Entropy of the four-colouring problem on a two-dimensional net with coordination 3, 4, 5 and 6

The infinite net has sites A, B, C and D in each cell (x,y). The bonds are A–B(−1,0), A–C, A–C(0,−1), B–B(0,1), B–D, B–D(0,−1), C–C(0,1), C–D, C–D(0,−1) and their translates, where a bare letter means cell 0. Each site has one of the colours a, b, c, d, and δᵢⱼ is 1 for equal colours and 0 otherwise. The Boltzmann weight has a factor (1 − δᵢⱼ) for each bond. Z sums these weights on a box of N sites with free boundaries. Bound p = lim (ln Z)/N, the entropy per site.

Bounds are rounded outwards (lower ones down, upper ones up). Gaps and percentages come from the printed numbers.

Label sublattices by y mod 2, and give the states a, b, c, d independent probabilities (0, 0, 1/2, 1/2) on A and D; (0, 1, 0, 0) on B₀ and C₁; (1, 0, 0, 0) on B₁ and C₀, which breaks no exclusion. No state has an entropy above p, so p ≥ 0.3465.

Order the sites by y, then x, then letter, and write the weight as a product of one factor W per site, which depends on that site and on a few earlier ones, its shield. Summing over the last site turns its W into a number R(shield), and so on backwards, so each site multiplies Z by between min R and max R. Moving a positive factor from some sites in one W to their translates in another leaves p unchanged, and can make R more even. Each site is numbered 0, and its shield 1, 2, … is the first k of its list, but always includes those before the semicolon, with which it interacts.
A: B(−1,0), C(0,−1); D(0,−1), B(0,−1), D(−1,0), C(1,−1), D(1,−1), C(−1,0)
B: D(0,−1), B(0,−1); C(1,−1), A, C(0,−1), D(1,−1), D(−1,0), B(−1,0)
C: A, D(0,−1), C(0,−1); B, D(−1,0), B(−1,0), C(−1,0), C(1,−1)
D: C, B; C(1,−1), D(1,−1), D(−1,0), B(−1,0), C(−1,0), B(1,−1)
Shield states are listed up to permuting the colours. States that break an exclusion within the shield cannot occur, and are left out.

With nothing moved, only the sites that interact with site 0 matter.
A: W = (1 − δ₀₁)(1 − δ₀₂), so R(aa) = 3, R(ab) = 2.
B: With the exclusion already obeyed on 1–2, W = (1 − δ₀₁)(1 − δ₀₂), and R = 2 always.
C: With the exclusion already obeyed on 1–3 and 2–3, W = (1 − δ₀₁)(1 − δ₀₂)(1 − δ₀₃), so R(aab) = 2, R(abc) = 1.
D: W = (1 − δ₀₁)(1 − δ₀₂), so R(aa) = 3, R(ab) = 2.
Hence 2 × 2 × 1 × 2 ≤ e^(4p) ≤ 3 × 2 × 2 × 3, and 0.519 ≤ p ≤ 0.896.

At k = 3, move factors from 1,2 of A to 0,3 of B and 1,2 of C to 0,3 of A.
A: With the exclusion already obeyed on 2–3, W = (1 − δ₀₁)(1 − δ₀₂) · (3/4)^δ₁₂ · 2^δ₀₃, so R(aab) = R(abc) = 3/2 + 2×3/4 = 3, R(aba) = 2.
B: With the exclusion already obeyed on 1–2, W = (1 − δ₀₁)(1 − δ₀₂) · (4/3)^δ₀₃, so R(aba) = R(abb) = 2, R(abc) = 4/3 + 1 = 7/3.
C: With the exclusion already obeyed on 1–3 and 2–3, W = (1 − δ₀₁)(1 − δ₀₂)(1 − δ₀₃) · (1/2)^δ₁₂, and R = 2×1/2 = 1 always.
D: W = (1 − δ₀₁)(1 − δ₀₂), so R(aaa) = R(aab) = 3, R(aba) = R(abb) = R(abc) = 2.
Hence 2 × 2 × 1 × 2 ≤ e^(4p) ≤ 3 × 7/3 × 1 × 3, and 0.519 ≤ p ≤ 0.762.

Next, arbitrary moved factors are optimized for each side separately, the lower one by a local search. The upper bound is then the Markov entropy decomposition, which replaces the entropy per site by that of a site given its shield. Gaps are relative to Δ ≈ 0.659, the midpoint of the best bounds.
k | shield states | p ≥ | p ≤ | gap/Δ | time
2 | 7 | 0.519 | 0.896 | 57% | 0.07 s
3 | 13 | 0.519 | 0.762 | 37% | 0.08 s
4 | 32 | 0.519 | 0.724 | 31% | 0.08 s
5 | 93 | 0.561 | 0.707 | 22% | 0.09 s
6 | 270 | 0.632 | 0.681 | 7.4% | 0.1 s
7 | 850 | 0.642 | 0.675 | 5.0% | 0.5 s
8 | 2,492 | 0.649 | 0.668 | 2.9% | 4 s

The Bethe approximation, 0.7390, lies 11% of Δ above the best upper bound. At k = 6, the upper bound is 0.896 with nothing moved, no better with one-site factors, 0.698 with pairs, 0.692 with triples and 0.681 with four-site factors, as with all factors.